Quantum free energy of a sextic well with a negative quartic term at T = 1

With ħ and Boltzmann's constant 1, H = p²/2 + V on the whole line, and V = (1/4)x⁶ − (3/8)x⁴ + (1/2)x. Bound F = −T ln Z, where Z = tr e^(−H/T).

Bounds are rounded outwards (lower ones down, upper ones up), and the gaps between them come from the printed numbers, unless stated otherwise.

Take a Gaussian state centred at −2/9 with variances 4/9 in x and 5/4 in p. By Wick, ⟨x⁶⟩ ≈ 1.7722 and ⟨x⁴⟩ ≈ 0.72672, so ⟨H⟩ ≈ 0.62500 + 0.44305 − 0.27252 − 0.11111 ≈ 0.68442. The variances' product is (n + ½)² = 5/9, and that Bose occupation n gives the entropy S = (n + 1)ln(n + 1) − n ln n ≈ 0.61799. Any state has ⟨H⟩ − TS ≥ F (Gibbs–Bogoliubov), so F ≤ 0.0665.

Oscillator states |n⟩ of frequency 8/5 about −1/5 have ⟨H⟩ ≈ 0.152588n³ + 0.0970459n² + 0.920840n + 0.321689, whose lowest values are 0.322, 1.492, 3.772, 8.077, 15.323. By Peierls's inequality their Boltzmann factors sum to at most Z, so all those with n ≤ 39 together give F ≤ 0.0273.

From below, V = (21/50)x² + (1/2)x − 637/1000 + P with P = ((1/4)x² + 13/40)(x² − 7/5)² ≥ 0. Dropping P lowers every level, and leaves a harmonic well with floor −8251/10500 at −25/42 and ω² = 21/25. The floor plus T ln(2 sinh(ω/2T)), about −0.78581 − 0.05242, gives F ≥ −0.8383.

Golden–Thompson, tr e^(A+B) ≤ tr e^A e^B, puts F above its classical value: Z ≤ √(T/2π) ∫e^(−V/T). The first factor is 0.39894, and interval arithmetic puts the integral at most 3.3432, so F ≥ −0.2880. Keeping ω²(x + 1/3)²/2 with the kinetic energy, for ω = 4/3, Mehler's kernel gives Z ≤ √(ω/(2π sinh(ω/T))) ∫exp((κ(x + 1/3)² − V)/T) with κ = ω²/2 − Tω tanh(ω/2T) ≈ 0.1118. The first factor is 0.34674, and with κ unrounded the integral is at most 3.6135, so F ≥ −0.2255.

Jensen's inequality for paths about their centroid (Feynman–Hibbs) smears V with variance 1/(12T) = 1/12 into (1/4)x⁶ − (1/16)x⁴ − (7/64)x² + (1/2)x − 13/2304. The same formula then bounds Z from below, with an integral of at least 2.7673, so F ≤ −0.0989. Binding paths to their centroid with frequency ω = 2 (Feynman–Kleinert) cuts the variance to v = (T/ω²)(u coth u − 1) ≈ 0.07825882, where u = ω/2T, and adds T ln(sinh u/u) − ω²v/2 ≈ 0.00492172. The potential is then about 0.25x⁶ − 0.08153x⁴ − 0.1072x² + 0.5x − 0.0001709. Unrounded, it gives an integral of at least 2.7846, so F ≤ −0.1051.

Another split, picked for its gap in a larger basis, is V = (9/2)x² + (1/2)x − 81/8 + P with P = ((1/4)x² + 9/8)(x² − 3)². Now keep P, and let Π project on the harmonic well's lowest states. The levels of ΠHΠ bound F from above. Replacing P by the smaller PΠ(ΠPΠ)⁻¹ΠP (Bazley–Fox) bounds it from below, and changes only finitely many harmonic levels, so the rest sum exactly. Gaps are relative to the estimated mean energy above V's minimum, Δ ≈ 1.28.
states | F ≥ | F ≤ | gap/Δ | time
2 | −2.961 | 0.486 | 269% | <0.01 s
4 | −0.262 | 0.003 | 21% | <0.01 s
6 | −0.124 | −0.110 | 1.1% | <0.01 s
8 | −0.1218 | −0.1147 | 0.55% | <0.01 s
12 | −0.11993 | −0.11957 | 0.028% | <0.01 s
16 | −0.119856 | −0.119836 | 0.0016% | <0.01 s
24 | −0.1198519 | −0.1198516 | 2.3×10⁻⁵% | <0.01 s
With 8 states the first levels lie in [0.204, 0.209], [1.353, 1.360], [2.99, 3.05], [5.16, 5.26], [7.65, 7.88]. With the first split, 12 states would leave an unrounded gap of 2.4% of Δ. That split's harmonic bound beats the first row's lower bound.

These are the bounds on F over a range of temperatures, with each simple method's parameters chosen anew.
T | harmonic: F ≥ | classical: F ≥ | Mehler: F ≥ | 24 states | Gaussian: F ≤ | Peierls: F ≤ | Hibbs: F ≤ | Kleinert: F ≤
4 | −5.765 | −4.036 | −3.994 | [−3.935, −3.934] | −3.303 | −3.589 | −3.932 | −3.932
2 | −2.167 | −1.229 | −1.181 | [−1.101, −1.100] | −0.760 | −0.887 | −1.093 | −1.094
1 | −0.839 | −0.288 | −0.226 | [−0.120, −0.119] | 0.067 | 0.028 | −0.098 | −0.105
1/2 | −0.407 | −0.079 | 0.008 | [0.156, 0.157] | 0.266 | 0.264 | 0.215 | 0.191
1/4 | −0.308 | −0.149 | −0.010 | [0.203, 0.204] | 0.289 | 0.289 | 0.368 | 0.264